Two electrons in a hard sphere of radius 1

In atomic units two electrons have H = −½∇₁² − ½∇₂² + 1/r₁₂, in the continuum ball r < 1, with ψ = 0 at its wall. Enclose E, the lowest ³S level.

Bounds are rounded outwards (lower ones, floors and orbital energies down, and upper ones and Ritz values up). Gaps and differences come from the printed numbers.

Inside the ball 1/r₁₂ ≥ 0.5, which leaves independent electrons. Their orbitals, bounded by local energies and named as in hydrogen, put floors under the first levels. The last column is an estimate from above, from the largest basis below.
level | orbitals | their energies | floor | Ritz value
1 | 1s 2s | 4.93, 19.73 | 25.16 | 26.16
2 | 2p 3p | 10.09, 29.83 | 40.42 | 41.50
3 | 1s 3s | 4.93, 44.41 | 49.84 | 51.00
4 | 3d 4d | 16.60, 41.35 | 58.45 | 59.51
Given a floor ρ under level 2, Temple's inequality is E ≥ ⟨H⟩ − variance/(ρ − ⟨H⟩) for ⟨H⟩ < ρ. Lehmann's method optimizes it, and can use any later floor that exceeds the previous level's Ritz value, as at levels 2, 3 and 4.

Let x₁, x₂ and x₁₂ be the distances in units of the radius. Trial functions are (1 − x₁)(1 − x₂) times a polynomial Q in them.
Q = x₁ − x₂ has, in the unit ball, ⟨−½∇₁²⟩ = 13 and ⟨1/x₁₂⟩ = 49/33. In H these count 2 and 1 times, for both electrons. So ⟨H⟩ ≈ 26.000 + 1.485, and E ≤ 27.49. With variance 193.8, Temple subtracts 193.8/12.94: E ≥ 12.5, which is weaker than level 1's floor.
Q = −4(x₁ − x₂) + 25(x₁² − x₂²) + 2(x₁x₁₂ − x₂x₁₂) − 19(x₁³ − x₂³) + 8(x₁²x₂ − x₁x₂²) − (x₁²x₁₂ − x₂²x₁₂) has ⟨−½∇₁²⟩ ≈ 12.3502 and ⟨1/x₁₂⟩ ≈ 1.47463. So ⟨H⟩ ≈ 24.700 + 1.475, and E ≤ 26.18. With variance 6.621, Temple subtracts 6.621/14.25: E ≥ 25.71.

All Q up to a given degree, with gaps relative to ⟨1/r₁₂⟩ ≈ 1.47:
degree | functions | level whose floor is used | Lehmann lower | Ritz upper | relative gap | seconds, given the integrals
1 | 1 | 2 | 12 | 27.5 | 11 | 0.005
2 | 3 | 2 | 17 | 27.5 | 7.1 | 0.01
3 | 7 | 2 | 26.00 | 26.175 | 0.12 | 0.01
4 | 13 | 4 | 26.108 | 26.174 | 0.045 | 0.01
5 | 22 | 4 | 26.15869 | 26.159247 | 3.8e-4 | 0.01
7 | 50 | 4 | 26.1591855 | 26.15918737 | 1.3e-6 | 0.02
9 | 95 | 4 | 26.1591872419 | 26.1591872514 | 6.5e-9 | 0.02
11 | 161 | 3 | 26.1591872497 | 26.1591872510 | 8.8e-10 | 0.04
The first of these printed bounds to beat the floor 25.16 is at degree 3.

At degree 5, keeping only some powers of x₁₂, with the best Ritz value standing for E:
powers | functions | Lehmann | Ritz | E − Lehmann | Ritz − E
0 only | 9 | 26.151 | 26.171 | 0.0082 | 0.012
0, 2, 4 | 14 | 26.1569 | 26.1603 | 0.0023 | 0.0011
0, 1 | 15 | 26.15861 | 26.15933 | 5.8e-4 | 1.4e-4

The best function's kinetic energy is 24.69 (uncertified). As the radius varies:
radius | lower | upper
0.6 | 71.0240 | 71.0241
0.8 | 40.4132 | 40.4133
1 | 26.1591 | 26.1592
1.2 | 18.3699 | 18.3700